Moment hierarchy for the spin-5/2 Heisenberg model on the frustrated bilayer honeycomb lattice, J = (1, 1, 1)

Spins 5/2 sit on the infinite frustrated bilayer honeycomb lattice. Its 2D cell has four sites (A1 to A4), and A4(−1,0) is A4 shifted by (−1,0) cells. Each cell's 14 bonds form three symmetry classes:
class 1, J₁ = 1: A1–A4, A1–A4(−1,0), A1–A4(0,−1), A2–A3, A2–A3(1,0), A2–A3(0,1) (in a layer, making separate nets)
class 2, J₂ = 1: A1–A3, A2–A4 (rungs, making dimers)
class 3, J₃ = 1: A1–A2, A1–A2(−1,0), A1–A2(0,−1), A3–A4, A3–A4(−1,0), A3–A4(0,−1) (diagonals between the layers, making separate nets)
H = Σ J Sᵢ·Sⱼ counts each bond once, with ħ = 1. Bound the ground-state energy per site, e.

Bounds and proved ranges are rounded outwards (lower ends down, upper ends up), and a tiny safety margin can shift even round values. Gaps and percentages come from the printed numbers.

Let c₁, c₂, c₃ be the means of ⟨S·S⟩ over each class. Then e = 1.5 c₁ + 0.5 c₂ + 1.5 c₃. Squares give a first bound. Their four-spin terms cancel by S×S = iS, and an unbonded pair is given its extreme S·S.
Let S be A1's spin, and L₁ the sum over A4, A4(−1,0), A4(0,−1), L₂ the spin of A3 and L₃ the sum over A2, A2(−1,0), A2(0,−1). For U = −4.3 S − 1.1 L₁ − 2.5 L₂ − 1.1 L₃ + iS×(0.4 L₁ + L₂ + 0.4 L₃) and V = 10.7 + S·(0.4 L₁ + L₂ + 0.4 L₃),
  0 ≤ U†·U + V² = 276.2775 + 20.42 S·L₁ + 45.5 S·L₂ + 20.42 S·L₃ + 2.61 L₁² + 12.5 L₁·L₂ + 5.22 L₁·L₃ + 15L₂² + 12.5 L₂·L₃ + 2.61 L₃².
On average S·L₁ = 3c₁, S·L₂ = c₂, S·L₃ = 3c₃, L₁² ≤ 63.75, L₁·L₂ = 3c₃, L₁·L₃ ≤ 37.5 + 3c₂, L₂² = 8.75, L₂·L₃ = 3c₁ and L₃² ≤ 63.75, so 98.76 c₁ + 61.16 c₂ + 98.76 c₃ ≥ −936.0525.
Multiplying by 0.01519 gives e ≥ −14.21864 + R, with the remainder R = −0.00017 c₁ − 0.42903 c₂ − 0.00017 c₃ (rounded away from zero). Since c₁ ≤ 25/4, c₂ ≤ 25/4 and c₃ ≤ 25/4, R ≥ −2.68357. So e ≥ −16.9023.

Any state bounds e from above. These repeat a unit along the given cell vectors, perhaps with commuting or disjoint gates on top, so that interval arithmetic can evaluate them on the infinite lattice.
optimized unit | repeated by | e ≤
four unentangled spins | (1,0) (0,1) | −15.625 + 10⁻⁶
four spins with 14 commuting gates exp(−iθSᶻSᶻ), one a bond, in local axes | (1,0) (0,1) | −16.2602
two 6-site clusters | (1,1) (1,−2) | −15.9274
two 6-site clusters joined by six 2-site gates | (1,1) (1,−2) | −16.0806

The matrix ⟨P†Q⟩ over any list of operators is positive semidefinite in every state. A ground state averaged over symmetries keeps its energy, so entries can be equated under translations and 24 point operations, and many vanish or coincide by spin symmetries and time reversal. Optimizing over the remaining entries, or moments, is a semidefinite program, whose dual certificate is verified in interval arithmetic. The list is centred on A1, with 1 included, and reach is the sum of an operator's sites' distances from the centre, in bonds. For example, with A1, A4, A3 as sites 0 to 2, the matrix's real part, summed over components, includes
P \ Q | S₀ | S₁ | S₂ | iS₀×S₁ | iS₀×S₂
S₀ | 35/4 | c₁ | c₂ | −c₁ | −c₂
S₁ | c₁ | 35/4 | c₃ | c₁ | 0
S₂ | c₂ | c₃ | 35/4 | 0 | c₂
iS₀×S₁ | −c₁ | c₁ | 0 | 1225/16 − c₁ − ⟨(S₀·S₁)²⟩ | (35/4)c₃ − Re⟨(S₀·S₁)(S₀·S₂)⟩
iS₀×S₂ | −c₂ | 0 | c₂ | (35/4)c₃ − Re⟨(S₀·S₁)(S₀·S₂)⟩ | 1225/16 − c₂ − ⟨(S₀·S₂)²⟩

rung | operators added (how many) | moments | e ≥ | relative gap to −16.2602 | uncertified c₁, c₂, c₃ | seconds
1 | Sᵢ to reach 1 (8) | 5 | −21.8751 | 35% | −8.75, 8.75, −8.75 | <0.1
2 | Sᵢ to reach 4 (62) | 37 | −21.8751 | 35% | −8.75, 8.75, −8.75 | <0.1
3 | Sᵢ·Sⱼ on bonds to reach 7 (163) | 257 | −21.8751 | 35% | −8.75, 8.75, −8.75 | 0.2
4 | Sᵢ×Sⱼ on bonds to reach 6 (103) | 503 | −16.5593 | 1.8% | −6.56, 6.25, −6.56 | 0.7
5 | rank-2 SᵢSⱼ on bonds to reach 6 (103) | 503 | −16.5593 | 1.8% | −6.56, 6.25, −6.56 | 0.8
6 | products of spins two steps apart to reach 3 (108) | 1039 | −16.5082 | 1.5% | −6.54, 6.25, −6.54 | 2
7 | three-spin products to reach 2 (84) | 1399 | −16.4932 | 1.4% | −6.54, 6.25, −6.54 | 3
8 | Sᵢ to reach 8 (218); Sᵢ·Sⱼ on bonds to reach 12 (388); Sᵢ×Sⱼ on bonds to reach 8 (175); rank-2 SᵢSⱼ on bonds to reach 12 (388) | 4747 | −16.4513 | 1.2% | −6.53, 6.25, −6.53 | 75
Rank 2 is the symmetric traceless part of the tensor product, and pairs two steps apart get all three products. Three-spin products live on connected triples, as Sᵢ(Sⱼ·Sₖ) and Sᵢ·(Sⱼ×Sₖ). The levels of a bond require −c₂ ≥ −6.25, but rungs 1, 2 and 3 have −8.75, −8.75 and −8.75. Rung 4 has −6.25. Here and below, a list inherits the bound of any list that it contains, where that is higher than its own solve gave.

Starting from rung 7's −16.4932, each group of operators is either dropped or extended by one shell, and the extensions' gains were used to choose rung 8:
operators | e ≥ if dropped | next reach (how many) | moments | e ≥ if extended
Sᵢ | −16.5646 | 5 (92) | 1645 | −16.4716
Sᵢ·Sⱼ on bonds | −16.4968 | 8 (175) | 1434 | −16.4932
Sᵢ×Sⱼ on bonds | −16.5538 | 7 (163) | 1725 | −16.4693
rank-2 SᵢSⱼ on bonds | −16.4935 | 7 (163) | 1725 | −16.4932
products of spins two steps apart | −16.5007 | 4 (324) | 2169 | −16.4920
three-spin products | −16.5082 | 3 (240) | 2356 | −16.4892
Dropping Sᵢ costs most, 0.0714 or 31% of that rung's gap. Of the extensions that were run, that of Sᵢ×Sⱼ on bonds gains most, 0.0239 or 10% of that rung's gap.

Rung 8 raises the −16.9023 worked out above to −16.4513, with a separate certificate that isn't printed. So −16.4513 ≤ e ≤ −16.2602, which is 0.6352 to 0.8263 below the unentangled state's −15.625. Minimizing and maximizing a mean under rung 7 and e ≤ −16.2602 bounds it too.
symmetry-averaged mean | rung 8, uncertified | best trial state | proved range
c₁ | −6.525 | −6.462 | −6.758 to −6.086
c₂ | 6.250 | 6.250 | ≥ 5.960
c₃ | −6.525 | −6.462 | −6.758 to −6.086
S·S on A1–A1(1,0) (2 steps) | 6.029 | not run | 5.645 to 6.229
S·S on A1–A3(1,0) (2 steps) | 6.029 | not run | 5.643 to 6.229
S·S on A1–A4(1,−1) (3 steps) | −5.980 | not run | −6.496 to −5.304
S·S on A1–A2(1,−1) (3 steps) | −5.980 | not run | not run
S·S on A1–A1(1,1) (4 steps) | 5.872 | not run | not run

At other values of J₂, rung 7 and a state with commuting gates, its repeating unit and angles chosen afresh for each row, give these bounds, beside the rung's uncertified means:
J₂ | e ≥ | e ≤ | relative gap | c₁ | c₂ | c₃ | S·S on A1–A1(1,0)
0.25 | −18.8369 | −18.6040 | 1.3% | −6.54 | 6.25 | −6.54 | 6.05
0.5 | −18.0556 | −17.8227 | 1.3% | −6.54 | 6.25 | −6.54 | 6.05
0.75 | −17.2747 | −17.0415 | 1.4% | −6.54 | 6.25 | −6.54 | 6.05
1.25 | −15.7119 | −15.4790 | 1.5% | −6.54 | 6.25 | −6.54 | 6.05
1.5 | −14.9306 | −14.6977 | 1.6% | −6.54 | 6.25 | −6.54 | 6.05
2 | −13.3681 | −13.1352 | 1.8% | −6.54 | 6.25 | −6.54 | 6.05